Handy–Bessis bounds for a symmetric top in the potential −8 cos θ + 3 cos²θ, with M = 2 and K = 2

A symmetric top, whose axis is at an angle θ to a field, has H = J² + V with V = −8 cos θ + 3 cos²θ. Energies are in units of the rotational constant B, and leave out the constant (A − B)K². The angular momentum is M = 2 about the field and K = 2 about the axis, and J is not truncated. Bound the lowest level of this sector, E₀.

Bounds, including derived ones, are rounded outwards (lower ones down, upper ones up). Widths and widening factors come from the printed numbers.

Let z = cos θ, with a prime for d/dz. The lowest state has no node, so μₜ = ∫zᵗ Gψ dz, with G = (1 + z)², are the moments of a positive measure. For a test function Gh, (H − E)Gh = GR with
  R = (z² − 1)h″ + (6z − 4)h′ + (3z² − 8z + 6 − E)h.
At E = E₀, ∫GRψ dz = 0. Taking h = zᵗ gives
  3μₜ₊₂ − 8μₜ₊₁ + [(t + 2)(t + 3) − E]μₜ − 4tμₜ₋₁ − t(t − 1)μₜ₋₂ = 0
With μ₀ = 1, in terms of E and μ₁,
  μ₂ = (−6 + E + 8μ₁)/3
  μ₃ = (−36 + 8E + 28μ₁ + 3Eμ₁)/9
  μ₄ = (90 − 14E + 3E² − 184μ₁ + 48Eμ₁)/27
  μ₅ = (3312 − 832E + 48E² − 2966μ₁ + 198Eμ₁ + 9E²μ₁)/81
  μ₆ = (8028 − 3146E − 36E² + 9E³ + 6080μ₁ − 4584Eμ₁ + 216E²μ₁)/243

Their Hankel matrix must be positive, also when weighted by 1 − z². For instance,
  μ₂ − μ₁² = (−6 + E + 8μ₁ − 3μ₁²)/3 ≥ 0
  μ₂μ₄ − μ₃² = (−612 + 250E − 32E² + E³ + 1280μ₁ − 272Eμ₁ + 8E²μ₁ − 752μ₁² + 72Eμ₁² − 3E²μ₁²)/27 ≥ 0
Where that fails, some h has R > 0, which the integral above forbids at E₀. At E = 1.87,
  h = z² + 10z + 15
  h′ = 2z + 10
  h″ = 2
  R = 3z⁴ + 22z³ − 16.87z² − 26.7z + 19.95
R is positive for −1 < z < 1, with minimum 0.14 at z ≈ 0.853. As h > 0 too, the local energy E + R/h exceeds E, and E₀ > 1.87 (Barta).
At E = 2.07,
  h = z² − 1000z − 900
  h′ = 2z − 1000
  h″ = 2
  R = 3z⁴ − 3008z³ + 5317.93z² − 2738z + 461
R is positive for −1 < z < 1, with minimum 23 at z ≈ 0.380. Here h changes sign at z ≈ −0.899. Kept only where h < 0, so that hR < 0, the test function is a trial state of energy below E, so E₀ < 2.07.
The table has the best bounds found as more moments are used, each with an exactly checked h. Diagonalization guides the search for E. The interval's width is relative to the first excitation energy in this sector, E₁ − E₀ ≈ 7.94.

moments up to | matrix size | E₀ | width | seconds
z² | 2 | [0.9, 17.1] | 2.0 | 0.03
z⁴ | 3 | [1.91, 2.049] | 0.018 | 0.04
z⁶ | 4 | [1.99896, 2.0000] | 1.3×10⁻⁴ | 0.04
z⁸ | 5 | [1.9993806, 1.9993825] | 2.4×10⁻⁷ | 0.04

With moments up to z⁴: leaving out the matrix weighted by 1 − z² widens the interval to [1.89, 2.29], by a factor of 2.9.

E₀ is concave in the coefficient of z² in V, with slope ⟨z²⟩. The same method gives E₀ ≥ 1.3775796 at 2 and E₀ ≥ 2.6031696 at 4. The chords to E₀ ≤ 1.9993825 at 3 put ⟨z²⟩ in [0.603, 0.622], and diagonalization gives 0.613.

Perturbation theory about the free top multiplies its lowest state by 1 + h₁ + h₂ + …, with
  h₁ = (44z − 9z²)/42
  h₂ = (−12568z + 37656z² − 14112z³ + 1323z⁴)/74088
Its partial sums, of the terms as rounded, compare with the best bounds on E₀ as follows.

order | energy term | sum | (sum − nearer bound)/(E₁ − E₀)
0 and 1 | 47/21 ≈ 2.23810 | 2.23810 | 0.030
2 | −3130/9261 ≈ −0.33798 | 1.90012 | −0.013
3 | ≈ 0.14308 | 2.04320 | 0.0055
4 | ≈ −0.06187 | 1.98133 | −0.0023
5 | ≈ 0.02427 | 2.00560 | 7.8×10⁻⁴
6 | ≈ −0.00755 | 1.99805 | −1.7×10⁻⁴

Let E* be the lowest level for M = 3. With test functions (1 − z)^(1/2) (1 + z)^(5/2) h,
  R = (z² − 1)h″ + (8z − 4)h′ + (3z² − 8z + 12 − E)h
  3μₜ₊₂ − 8μₜ₊₁ + [(t + 3)(t + 4) − E]μₜ − 4tμₜ₋₁ − t(t − 1)μₜ₋₂ = 0
  μ₂ = (−12 + E + 8μ₁)/3
  μ₃ = (−84 + 8E + 4μ₁ + 3Eμ₁)/9
  μ₄ = (426 − 62E + 3E² − 616μ₁ + 48Eμ₁)/27
At E = 8.6,
  h = z² + 10z + 16
  h′ = 2z + 10
  h″ = 2
  R = 3z⁴ + 22z³ − 10.6z² − 22z + 12.4
R is positive for −1 < z < 1, with minimum 0.071 at z ≈ 0.704. Also h > 0, so E* > 8.6.
At E = 8.83,
  h = z² − 300z − 360
  h′ = 2z − 300
  h″ = 2
  R = 3z⁴ − 908z³ + 1341.17z² − 479z + 56.8
R is positive for −1 < z < 1, with minimum 6.5 at z ≈ 0.234. Here h < 0, so the local energy E + R/h is below E, and E* < 8.83.
Moments up to z⁸ put E* in [8.7327668, 8.7327690], and E* − E₀ in [6.7333843, 6.7333884].